Onsager's bound for 180 ions in a round harmonic trap

180 classical point ions move in three dimensions, each of charge q = 1. A pair at distance r has the energy qq′/r, and the trap gives each particle ρ²/2, where ρ is its distance from the centre. A charge 2 of the same sign is fixed at the centre. Enclose the lowest energy E₀.

Bounds are rounded outwards (lower ones down, upper ones up). Gaps come from the printed bounds.

Onsager's idea is to smear each charge over a ball of radius a. By Newton's theorem that can only lower the repulsions, and it adds the self-energy 3q²/(5a). The result is a charged fluid, whose energy is convex in its density, so it can't lie below the fluid's equilibrium.

The fluid. A layer that encloses the charge y balances at ρ³ = y, and adds (3/2)(y²)^(1/3) per unit charge, whose integral is 0.9(y⁵)^(1/3). Here y runs from 2 to 182, so ρ runs from 1.2599 to 5.6671 and the energy is 5257.656.

Smearing also raises a particle's trap energy by (3/10)qa². The two costs are least at a³ = q, when the ball has the fluid's density, and then total 0.9q²/a. So a = 1, and with the unrounded a each particle costs 0.9. Subtracting 162.000 gives E₀ ≥ 5095.65.

The best of 145 numerical descents gives 5095.65 ≤ E₀ ≤ 5097.78. Its particles lie at these ρ:
fluid | crystal | 2a | median distance to the nearest particle
1.26–5.67 | 16 at 1.95–2.05, 53 at 3.26–3.65, 111 at 4.85–5.06 | 2.00 | 1.64

Overlapping balls account for 19.1% of the gap (uncertified, from unrounded values): 726 pairs within 2.00, the closest at 1.51. The rest is the smeared crystal's energy above the fluid's. Relative to the correlation energy, 159.9, by which the crystal undercuts the 5257.656 of the fluid, the gap is 1.3%. Other shapes, each at its best size, do no better:
smearing | lower bound | gap
hollow spheres | 5087.5 | 6.4%
Gaussian clouds | 5090.16 | 4.8%

By the virial theorem the trap holds a third of E₀, so in any ground state its energy is between 1698.55 and 1699.26, and the root-mean-square ρ between 4.3442 and 4.3452.